LiH³⁺ at a bond length of 0.4: from a local energy fitted at a few configurations to a proof

An electron moves around two fixed nuclei on the z axis: A, of charge 3, at z = −0.2, and B, of charge 1, at z = 0.2. Its distances are a from A and b from B. E is the ground-state energy. In atomic units, without the constant Coulomb energy between A and B,
  H = −∇²/2 + V, with V = −3/a − 1/b.
A large variational calculation gives E ≈ −6.66863 (computed), and the continuum starts at 0. The task is to prove a lower bound without a basis set.

The configurations are |a − b| ≤ 0.4 ≤ a + b. Let c = (a² + b² − 0.16)/(2ab), the cosine of the angle between the directions to A and B. The lowest state is unique and has no nodes, so it is a function of a and b. With Δ = ∇²,
  |∇a|² = 1, |∇b|² = 1, ∇a·∇b = c, Δa = 2/a, Δb = 2/b.

The local energy of φ = exp(−S) is
  W = Hφ/φ = V + ΔS/2 − |∇S|²/2.
For any state ψ of this form, integration by parts gives ⟨ψ|H − W|ψ⟩ = ∫|∇ψ − ψ∇φ/φ|²/2 ≥ 0, so E ≥ inf W (Barta's inequality). Here S must be finite inside the region. It may have cusps, but no kink across a surface, which would add a delta function to W. It is easy to choose the coefficients that maximize the lowest W on a sample of configurations, but that proves nothing, since the optimum tends to push W down wherever it is not sampled. So minimize W numerically to find a counterexample, a simple configuration where W is lower, add it to the sample, and optimize again. The coefficients are rounded one at a time, optimizing the rest again. Rounding can lower W a little. The final bound is a round number just below inf W, and its gap to E comes from the printed numbers. Where W can diverge, the constraint is that its leading coefficient is not negative. Limits are for ε → 0⁺.

Take S = αa + βb + γ(a − b)² + δ ln(2 + a² + b²), for which
  W = (α − 3)/a + 2γ(a − b)/a + (β − 1)/b − 2γ(a − b)/b + 2γ − 2γc + 6δ/(2 + a² + b²) − 2δa²/(2 + a² + b²)² − 2δb²/(2 + a² + b²)² − 4δabc/(2 + a² + b²)² − (α + 2γ(a − b) + 2δa/(2 + a² + b²))²/2 − (β − 2γ(a − b) + 2δb/(2 + a² + b²))²/2 − c(α + 2γ(a − b) + 2δa/(2 + a² + b²))(β − 2γ(a − b) + 2δb/(2 + a² + b²)).
The last two terms of S were picked by scanning about 25 simple ones, with constants sized from the variational wave function. That scan already optimized S over all configurations, and proved E ≥ −6.779 with
  S = 2.73a + 0.664b − 0.43(a − b)² + 0.2 ln(2 + a² + b²).
Here the coefficients are found again from a sample, and the known optimum's gap to E sets how finely to round, and when to stop.

Begin with a sample of typical configurations, drawn at random from the variational wave function and moved to the nearest points of a coarse grid:
  a = 0.65, b = 0.95 (on the side of A): W ≈ −5.668 + 1.5385α + 1.0526β − 0.17814γ + 1.3541δ − (0.70711α + 0.66703β − 0.024047γ + 0.65762δ)² − (0.23468β + 0.14081γ + 0.1341δ)²
  a = 0.7, b = 0.5 (on the side of B): W ≈ −6.286 + 1.429α + 2β + 0.1143γ + 1.838δ − (0.7071α + 0.5859β + 0.04849γ + 0.5751δ)² − (0.3959β − 0.1584γ + 0.1445δ)²
  a = 0.06, b = 0.42 (on the side of A): W ≈ −52.38 + 16.67α + 2.381β − 9.079γ + 2.668δ − (0.7071α + 0.2806β − 0.3071γ + 0.147δ)² − (0.649β + 0.4673γ + 0.2501δ)²
  a = 0.5, b = 0.3 (on the side of B): W ≈ −9.333 + 2α + 3.333β + 0.2667γ + 2.374δ − (0.7071α + 0.4243β + 0.1131γ + 0.411δ)² − (0.5657β − 0.2263γ + 0.145δ)²
  a = 0.5, b = 0.7 (on the side of A): W ≈ −7.4286 + 2α + 1.4286β + 0.11429γ + 1.8381δ − (0.70711α + 0.58589β − 0.048487γ + 0.55743δ)² − (0.3959β + 0.15836γ + 0.20228δ)²

Round 1. The best coefficients for the sample are about δ = 5.4, γ = −4.69, β = −1.98 and α = 0.136, and the lowest W in it is then −5.510. That is above the computed E, so W must be lower somewhere else.
A counterexample is a = 0.15, b = 0.25 (between A and B, on the side of A), where
  W ≈ −24 + 6.667α + 4β + 3.467γ + 2.873δ − (0.7071α − 0.7071β − 0.2828γ − 0.06783δ)².
With these coefficients that is −37.8. Add it to the sample.

Round 2. The best coefficients for the sample are about δ = 0.044, γ = −0.385, β = 0.684 and α = 2.74, and the lowest W in it is then −6.654. That is above the computed E, so W must be lower somewhere else.
A counterexample is a = 0.4 + ε, b = ε (at B), where
  εW → β − 4γ/5 − 1.
With these coefficients that is −0.0080, so W → −∞. Add it to the sample.

Round 3. The best coefficients for the sample are about δ = 0.03, γ = −0.387, β = 0.691 and α = 2.74, and the lowest W in it is then −6.652. That is above the computed E, so W must be lower somewhere else.
A counterexample is a = 0.41, b = 0.01 (on the axis, on the side of B), where
  W ≈ −107.317 + 2.43902α + 100β − 78.0488γ + 2.69223δ − (0.707107α + 0.707107β + 0.273946δ)².
With these coefficients that is −7.174. Add it to the sample.

Round 4. The best coefficients for the sample are about δ = 0.02, γ = −0.388, β = 0.697 and α = 2.74, and the lowest W in it is then −6.653. That is above the computed E, so W must be lower somewhere else.
A counterexample is a = 0.5, b = 0.1 (on the axis, on the side of B), where
  W ≈ −16 + 2α + 10β − 6.4γ + 2.514δ − (0.7071α + 0.7071β + 0.3755δ)².
With these coefficients that is −6.960. Add it to the sample.

Round 5. The best coefficients for the sample are about δ = −0.076, γ = −0.397, β = 0.747 and α = 2.745, and the lowest W in it is then −6.652. That is above the computed E, so W must be lower somewhere else.
A counterexample is a = 0.2, b = 0.4 (on the side of A), where
  W ≈ −17.5 + 5α + 2.5β + 0.5γ + 2.628δ − (0.7071α + 0.1768β − 0.2121γ + 0.1928δ)² − (0.6847β + 0.2739γ + 0.249δ)².
With these coefficients that is −7.044. Add it to the sample.

Round 6. The best coefficients for the sample are about δ = 0.18, γ = −0.392, β = 0.7 and α = 2.7063, and the lowest W in it is then −6.764.
A counterexample is a = 0.1, b = 0.4 (on the side of A), where
  W ≈ −32.5 + 10α + 2.5β − 2.75γ + 2.689δ − (0.7071α + 0.08839β − 0.3712γ + 0.09776δ)² − (0.7016β + 0.4209γ + 0.2586δ)².
With these coefficients that is −6.838. Add it to the sample.

Round 7. The best coefficients for the sample are about δ = 0.19, γ = −0.41, β = 0.683 and α = 2.717, and the lowest W in it is then −6.765.
A counterexample is a = 0.17, b = 0.43 (on the side of A), where
  W ≈ −19.973 + 5.8824α + 2.3256β − 0.5855γ + 2.6011δ − (0.70711α + 0.26021β − 0.23239γ + 0.20968δ)² − (0.65749β + 0.34189γ + 0.25542δ)².
With these coefficients that is −6.786. Add it to the sample.

Round 8. The best coefficients for the sample are about δ = 0.2, γ = −0.42, β = 0.673 and α = 2.722, and the lowest W in it is then −6.769.
A counterexample is a = 0.7, b = 0.9 (on the side of A), where
  W ≈ −5.3968 + 1.4286α + 1.1111β + 0.063492γ + 1.3701δ − (0.70711α + 0.63976β − 0.026937γ + 0.64895δ)² − (0.30117β + 0.12047γ + 0.16427δ)².
With these coefficients that is −6.779. Add it to the sample.

Round 9. The best coefficients for the sample are about δ = 0.18, γ = −0.42, β = 0.677 and α = 2.732, and the lowest W in it is then −6.771.
No configuration is much lower now. With S = 2.732a + 0.677b − 0.42(a − b)² + 0.18 ln(2 + a² + b²), the inequality W ≥ −6.78, with its denominators cleared, was verified rigorously for all configurations by Bernstein subdivision. That proves E ≥ −6.78, which leaves a gap of 0.11 to the computed E. This bound is worse than the −6.779 that the scan had already proved. Without rounding, the lowest W in the sample could reach −6.770 (computed). So no coefficients can give more than about that, and the rest of the gap needs more terms.